He₂³⁺ at a bond length of 1.5, lowest πu state: bounding the mean inverse distance from a nucleus from both sides by a moment bootstrap

An electron moves around two fixed nuclei on the z axis: A, of charge 2, at z = −0.75, and B, of charge 2, at z = 0.75. Its distances are a from A and b from B. E is the lowest level with angular momentum 1 about the z axis. In atomic units, without the constant Coulomb energy between A and B,
  H = −∇²/2 + V, with V = −2/a − 2/b.
Take it as known from a trial state that E ≤ −1.54577. The trial state's other means are not bounds, however. The task is to bound the mean inverse distance from a nucleus in the exact state, without a basis set.

The configurations are |a − b| ≤ 1.5 ≤ a + b. Let c = (a² + b² − 2.25)/(2ab), the cosine of the angle between the directions to A and B. The lowest state is unique and has no nodes beyond those that its symmetry forces, so it is χ times a function of a and b that is symmetric in a and b, where χ = x + iy. As ∇²χ = 0, ∇²(χf) = χΔf, where Δf = ∇²f + 2∇χ·∇f/χ. Then
  |∇a|² = 1, |∇b|² = 1, ∇a·∇b = c, Δa = 4/a, Δb = 4/b.
The quantity to bound is the mean of O = 1/(2a) + 1/(2b). In the trial state, which comes from a large variational calculation, this mean is about 0.6558 (computed).

Let ψ be the lowest state, ⟨X⟩ the mean of X with weight |ψ|², and g = ∇ ln(ψ/χ). For any function f, ⟨f(H − E)⟩ = 0, which after integrating by parts reads
  ⟨f|g|²/2 + f(V − E) − Δf/4⟩ = 0.
For any vector field Y, integrating by parts gives
  ⟨Y·g + div Y/2⟩ = 0,
where div includes the weight |χ|², so that div(h∇v) = ∇h·∇v + hΔv. Here Y and ∇f must stay bounded near the charges, have no jumps, and grow at most like a power, so that no boundary term is left. The bootstrap keeps a few of these identities, forgets that they come from a wave function, and allows any probability distribution of the configuration and of g that satisfies them. The bound is the most extreme mean of any allowed distribution. An identity that this distribution already satisfies can't improve it alone. One that it violates may not either, if other distributions tie with it. To prove a bound, add the identities with multipliers, so that f and Y become sums. Completing the square in g gives
  ⟨f(V − E) − Δf/4 + div Y/2 − |Y|²/(2f)⟩ ≤ 0, provided that f ≥ 0.
As f ≥ 0, this stays true with E raised to −1.54577. Call the function in these brackets U. Then if O + U ≥ C everywhere, ⟨O⟩ ≥ C, and if O − U ≤ C everywhere, ⟨O⟩ ≤ C. “Proved” means that this was verified rigorously for all configurations by Bernstein subdivision. Proved bounds are rounded outwards. Limits are for ε → 0⁺, and a vanishing probability can still add to a mean that is large there. The distributions are rounded, so they meet even the kept identities only to within about 3% of their terms.

Each round scans a list of 16 simple identities for single additions, taking each f with its matching Y. It also looks for groups, by adding all the identities up to some degree and, if they gain, dropping the least useful in turn. It sets aside additions that gain too little, are numerically doubtful, or would bring more than 6 new identities or 14 in all. Of the rest it keeps the one with the largest estimate of ln(old gap/new gap)/(n + 1), even if another has a better bound. Here n is the number of identities added, and the gap is to the trial state's mean of O. Any other additions shown are picked afterwards, and only if their bounds are worse and don't nearly tie. The tests on the distributions also come afterwards, and play no part in the choice.

First the lower bound. Start with (1) and (2):
  (1) f = 1: ⟨|g|²⟩/2 − 2⟨1/a⟩ − 2⟨1/b⟩ − E = 0.
  (2) Y = ∇a + ∇b: ⟨∇a·g⟩ + ⟨∇b·g⟩ + 2⟨1/a⟩ + 2⟨1/b⟩ = 0.
With f = 0.55 and Y = 0.3∇a + 0.3∇b, ⟨O⟩ ≥ 0.522 is proved.
The allowed distribution with the smallest ⟨O⟩ is about this one (computed), which no wave function has:
  probability 1 at a = 3.5, b = 2 (on the axis, on the side of B), with g = −0.545∇a − 0.545∇b
  probability 0.26ε at a = 1.5 + ε, b = ε (at B), with g = −0.545∇a − 0.545∇b

Round 1. Some of the candidate identities, tested on this distribution with E = −1.54577:
  (3) f = ab: ⟨ab|g|²⟩/2 − ⟨a/b⟩ − ⟨b/a⟩ − 2⟨a⟩ − 2⟨b⟩ − ⟨c⟩/2 − E⟨ab⟩ = 0.
    Here the left side is 4.2 − 2.1 − 0.6 − 7.0 − 4.0 − 0.5 + 10.8 ≈ 0.8.
  (4) Y = ab∇a + ab∇b: ⟨ab∇a·g⟩ + ⟨ab∇b·g⟩ + ⟨a(5 + c)⟩/2 + ⟨b(5 + c)⟩/2 = 0.
    Here the left side is −7.6 − 7.6 + 10.5 + 6.0 ≈ 1.3.
  (5) f = a + b: ⟨(a + b)|g|²⟩/2 − ⟨1/a⟩ − ⟨1/b⟩ − 4 − 2⟨a/b⟩ − 2⟨b/a⟩ − E⟨a + b⟩ = 0.
    Here the left side is 3.27 − 0.29 − 0.76 − 4.00 − 4.28 − 1.14 + 8.50 ≈ 1.30.
  (6) f = a² + b²: ⟨(a² + b²)|g|²⟩/2 − 5 − 2⟨a²/b⟩ − 2⟨a⟩ − 2⟨b²/a⟩ − 2⟨b⟩ − E⟨a² + b²⟩ = 0.
    Here the left side is 9.7 − 5.0 − 13.4 − 7.0 − 2.3 − 4.0 + 25.1 ≈ 3.1.
  (7) Y = a²∇b + b²∇a: ⟨b²∇a·g⟩ + ⟨a²∇b·g⟩ + 2⟨a²/b⟩ + 2⟨b²/a⟩ + ⟨ac⟩ + ⟨bc⟩ = 0.
    Here the left side is −4.4 − 13.4 + 13.4 + 2.3 + 3.5 + 2.0 ≈ 3.4.
  (8) Y = a²∇a + b²∇b: ⟨a²∇a·g⟩ + ⟨b²∇b·g⟩ + 3⟨a⟩ + 3⟨b⟩ = 0.
    Here the left side is −13.4 − 4.4 + 10.5 + 6.0 ≈ −1.3.
  (9) Y = a∇b + b∇a: ⟨b∇a·g⟩ + ⟨a∇b·g⟩ + 2⟨a/b⟩ + 2⟨b/a⟩ + ⟨c⟩ = 0.
    Here the left side is −2.18 − 3.82 + 4.28 + 1.14 + 1.00 ≈ 0.42.
Adding identities to those kept so far would give (computed):
  (3) and (4): ⟨O⟩ ≥ 0.582
  (6), (7) and (8): ⟨O⟩ ≥ 0.602
  (5) and (9): ⟨O⟩ ≥ 0.624
Keep (5) and (9). Leaving one of them out would give, for example (computed):
  (5) alone: no gain (meaning under about 1% of what is left to gain)
With f = 0.736 + 0.176a + 0.176b and Y = (0.5 + 0.3b)∇a + (0.5 + 0.3a)∇b, ⟨O⟩ ≥ 0.622 is proved.
The allowed distribution with the smallest ⟨O⟩ is about this one (computed), which no wave function has:
  probability 0.52 at a = 3.22, b = 1.72 (on the axis, on the side of B), with g = −0.633∇a − 0.913∇b
  probability 0.48 at a = 1.22, b = 1.22 (in the midplane), with g = −0.743∇a − 0.743∇b

Round 2. Some of the candidate identities, tested on this distribution with E = −1.54577:
  (10) f = a³ + b³: ⟨(a³ + b³)|g|²⟩/2 − 9⟨a⟩/2 − 9⟨b⟩/2 − 2⟨a³/b⟩ − 2⟨a²⟩ − 2⟨b³/a⟩ − 2⟨b²⟩ − E⟨a³ + b³⟩ = 0.
    Here the left side is 25.1 − 10.2 − 6.7 − 21.6 − 12.2 − 3.1 − 4.5 + 33.6 ≈ 0.4.
  (11) Y = a³∇a + b³∇b: ⟨a³∇a·g⟩ + ⟨b³∇b·g⟩ + 7⟨a²⟩/2 + 7⟨b²⟩/2 = 0.
    Here the left side is −27.6 − 4.9 + 21.4 + 7.9 ≈ −3.2.
  (12) Y = a∇a + b∇b: ⟨a∇a·g⟩ + ⟨b∇b·g⟩ + 5 = 0.
    Here the left side is −3.13 − 1.92 + 5.00 ≈ −0.05.
  (13) Y = a³∇b + b³∇a: ⟨b³∇a·g⟩ + ⟨a³∇b·g⟩ + 2⟨a³/b⟩ + 2⟨b³/a⟩ + 3⟨a²c⟩/2 + 3⟨b²c⟩/2 = 0.
    Here the left side is −4.9 − 27.6 + 21.6 + 3.1 + 8.3 + 2.6 ≈ 3.1.
  (6) as above.
    Here the left side is 9.3 − 5.0 − 7.4 − 4.5 − 2.1 − 3.0 + 12.9 ≈ 0.2.
  (7) as above.
    Here the left side is −3.04 − 9.00 + 7.44 + 2.13 + 1.82 + 1.04 ≈ 0.39.
  (8) as above.
    Here the left side is −9.00 − 3.04 + 6.78 + 4.44 ≈ −0.82.
  (3) as above.
    Here the left side is 3.93 − 1.45 − 0.76 − 4.52 − 2.96 − 0.32 + 5.56 ≈ −0.52.
  (4) as above.
    Here the left side is −5.11 − 5.11 + 6.56 + 4.22 ≈ 0.56.
Adding identities to those kept so far would give (computed):
  (12): ⟨O⟩ ≥ 0.626
  (10), (11) and (13): ⟨O⟩ ≥ 0.651
  (6), (7) and (8): ⟨O⟩ ≥ 0.650
  (3) and (4): no gain
Keep (10), (11) and (13). Leaving one of them out would give, for example (computed):
  (10) and (11) alone: ⟨O⟩ ≥ 0.626
With f = 1.4565 + 0.189a + 0.189b + 0.0097a³ + 0.0097b³ and Y = (1 + 0.4b + 0.002a³ + 0.015b³)∇a + (1 + 0.4a + 0.015a³ + 0.002b³)∇b, ⟨O⟩ ≥ 0.6503 is proved.
The allowed distribution with the smallest ⟨O⟩ is about this one (computed), which no wave function has:
  probability 0.56 at a = 1.61, b = 0.94 (on the side of B), with g = −0.703∇a − 0.86∇b
  probability 0.44 at a = 2.87, b = 2.11 (on the side of B), with g = −0.748∇a − 0.928∇b
  probability 0.22ε³ at a = 1/ε + 1.5, b = 1/ε (far away, on the axis, on the side of B), with g = −0.876∇a − 0.876∇b

Round 3. Some of the candidate identities, tested on this distribution with E = −1.54577:
  (12) as above.
    Here the left side is −2.90 − 2.06 + 5.00 ≈ 0.04.
  (7) as above.
    Here the left side is −3.55 − 7.36 + 6.52 + 1.98 + 1.45 + 1.01 ≈ 0.05.
  (8) as above.
    Here the left side is −7.14 − 3.65 + 6.49 + 4.36 ≈ 0.06.
  (14) Y = a²b∇a + ab²∇b: ⟨a²b∇a·g⟩ + ⟨ab²∇b·g⟩ + 6⟨ab⟩ + ⟨a²c⟩/2 + ⟨b²c⟩/2 = 0.
    Here the left side is −13.7 − 10.1 + 21.1 + 1.9 + 0.9 ≈ 0.1.
  (4) as above.
    Here the left side is −5.02 − 5.16 + 6.14 + 4.14 ≈ 0.10.
  (3) as above.
    Here the left side is 4.22 − 1.56 − 0.65 − 4.33 − 2.91 − 0.30 + 5.43 ≈ −0.10.
Adding identities to those kept so far would give (computed):
  (8): ⟨O⟩ ≥ 0.6507
  (14): ⟨O⟩ ≥ 0.6507
  (4): ⟨O⟩ ≥ 0.6508
  (12): ⟨O⟩ ≥ 0.6518
  (3), (7), (8) and (12): ⟨O⟩ ≥ 0.6550
Keep (3), (7), (8) and (12). Leaving one of them out would give, for example (computed):
  (7), (8) and (12) alone: ⟨O⟩ ≥ 0.6543
  (3), (7) and (12) alone: ⟨O⟩ ≥ 0.6534
With f = 0.7236 + 0.3536a + 0.3536b − 0.028ab + 0.00256a³ + 0.00256b³ and Y = (0.5261 + 0.255a + 0.36b − 0.073a² + 0.051b² + 0.008a³ − 0.0035b³)∇a + (0.5261 + 0.36a + 0.255b + 0.051a² − 0.073b² − 0.0035a³ + 0.008b³)∇b, ⟨O⟩ ≥ 0.65499 is proved.
One more round was tried, but did not end in a better proved bound.

Now the upper bound. Start with (1) and (2).
With f = 0.55 and Y = 0.8∇a + 0.8∇b, ⟨O⟩ ≤ 1.48 is proved.
The allowed distribution with the largest ⟨O⟩ is about this one (computed), which no wave function has:
  probability 1 at a = 3.5, b = 2 (on the axis, on the side of B), with g = −1.45∇a − 1.45∇b
  probability 2.2ε at a = 1.5 + ε, b = ε (at B), with g = −1.45∇a − 1.45∇b

Round 1. Some of the candidate identities, tested on this distribution with E = −1.54577:
  (5) as above.
    Here the left side is 23.1 − 0.3 − 2.7 − 4.0 − 10.1 − 1.1 + 8.5 ≈ 13.4.
  (9) as above.
    Here the left side is −5.8 − 10.2 + 10.1 + 1.1 + 1.0 ≈ −3.8.
  (12) as above.
    Here the left side is −10.2 − 5.8 + 5.0 ≈ −11.0.
  (10) as above.
    Here the left side is 214 − 16 − 9 − 58 − 25 − 5 − 8 + 79 ≈ 172.
  (13) as above.
    Here the left side is −23 − 124 + 58 + 5 + 18 + 6 ≈ −60.
  (11) as above.
    Here the left side is −124 − 23 + 43 + 14 ≈ −90.
  (15) f = a²b + ab²: ⟨(a²b + ab²)|g|²⟩/2 − ⟨a²/b⟩ − 5⟨a⟩/2 − ⟨b²/a⟩ − 5⟨b⟩/2 − 2⟨a²⟩ − 4⟨ab⟩ − ⟨ac⟩ − 2⟨b²⟩ − ⟨bc⟩ − E⟨a²b + ab²⟩ = 0.
    Here the left side is 162 − 11 − 9 − 1 − 5 − 25 − 28 − 4 − 8 − 2 + 60 ≈ 129.
  (16) Y = a²b∇b + ab²∇a: ⟨ab²∇a·g⟩ + ⟨a²b∇b·g⟩ + 5⟨a²⟩/2 + 5⟨b²⟩/2 + 2⟨abc⟩ = 0.
    Here the left side is −40.6 − 71.1 + 30.6 + 10.0 + 14.0 ≈ −57.1.
  (14) as above.
    Here the left side is −71.1 − 40.6 + 42.0 + 6.1 + 2.0 ≈ −61.6.
Adding identities to those kept so far would give (computed):
  (5), (9) and (12): ⟨O⟩ ≤ 0.74
  (10), (11) and (13): ⟨O⟩ ≤ 0.88
  (14), (15) and (16): ⟨O⟩ ≤ 1.11
Keep (5), (9) and (12). Leaving one of them out would give, for example (computed):
  (5) and (9) alone: ⟨O⟩ ≤ 0.81
  (5) and (12) alone: ⟨O⟩ ≤ 1.42
With f = 1.4 and Y = (1.3 − 0.3a + 0.3b)∇a + (1.3 + 0.3a − 0.3b)∇b, ⟨O⟩ ≤ 0.739 is proved.
The allowed distribution with the largest ⟨O⟩ is about this one (computed), which no wave function has:
  probability 1 at a = 1.81, b = 1.08 (on the side of B), with g = −0.772∇a − 1.09∇b
  probability 0.18ε at a = 1/ε + 1.5, b = 1/ε (far away, on the axis, on the side of B), with g = −0.607∇a − 1.25∇b

Round 2. Some of the candidate identities, tested on this distribution with E = −1.54577:
  (3) as above.
    Here the left side tends to +∞.
  (4) as above.
    Here the left side tends to −∞.
Adding identities to those kept so far would give (computed):
  (3) and (4): ⟨O⟩ ≤ 0.677
Keep (3) and (4). With f = 2.376 − 0.27a − 0.27b + 0.04ab and Y = (1.8 − 0.5a + 0.23b + 0.002ab)∇a + (1.8 + 0.23a − 0.5b + 0.002ab)∇b, ⟨O⟩ ≤ 0.678 is proved.
The allowed distribution with the largest ⟨O⟩ is about this one (computed), which no wave function has:
  probability 0.52 at a = 1.62, b = 0.82 (on the side of B), with g = −0.667∇a − 0.997∇b
  probability 0.48 at a = 2.36, b = 2.36 (in the midplane), with g = −0.886∇a − 0.886∇b

Round 3. Some of the candidate identities, tested on this distribution with E = −1.54577:
  (15) as above.
    Here the left side is 19.5 − 2.8 − 4.9 − 1.3 − 3.9 − 8.1 − 13.5 − 1.2 − 6.0 − 1.1 + 22.1 ≈ −1.2.
  (16) as above.
    Here the left side is −10.7 − 11.5 + 10.1 + 7.6 + 4.8 ≈ 0.3.
  (6) as above.
    Here the left side is 9.2 − 5.0 − 5.6 − 4.0 − 2.7 − 3.1 + 10.9 ≈ −0.3.
  (7) as above.
    Here the left side is −4.63 − 5.98 + 5.59 + 2.70 + 1.24 + 1.07 ≈ −0.01.
  (8) as above.
    Here the left side is −5.71 − 4.70 + 5.93 + 4.68 ≈ 0.20.
  (14) as above.
    Here the left side is −11.2 − 10.8 + 20.2 + 1.3 + 1.1 ≈ 0.6.
Adding identities to those kept so far would give (computed):
  (6), (7) and (8): ⟨O⟩ ≤ 0.6676
  (14), (15) and (16): ⟨O⟩ ≤ 0.6622
  (7): ⟨O⟩ ≤ 0.6743
  (8): ⟨O⟩ ≤ 0.6737
Keep (14), (15) and (16). Leaving one of them out would give, for example (computed):
  (15) and (16) alone: ⟨O⟩ ≤ 0.6744
  (14) and (15) alone: ⟨O⟩ ≤ 0.6648
With f = 1.8445 + 0.119a + 0.119b − 0.44ab + 0.0347a²b + 0.0347ab² and Y = (1.517 − 0.17a + 0.364b − 0.37ab + 0.05a²b + 0.011ab²)∇a + (1.517 + 0.364a − 0.17b − 0.37ab + 0.011a²b + 0.05ab²)∇b, ⟨O⟩ ≤ 0.6624 is proved.
One more round was tried, but did not end in a better proved bound.

Together, 0.65499 ≤ ⟨O⟩ ≤ 0.6624.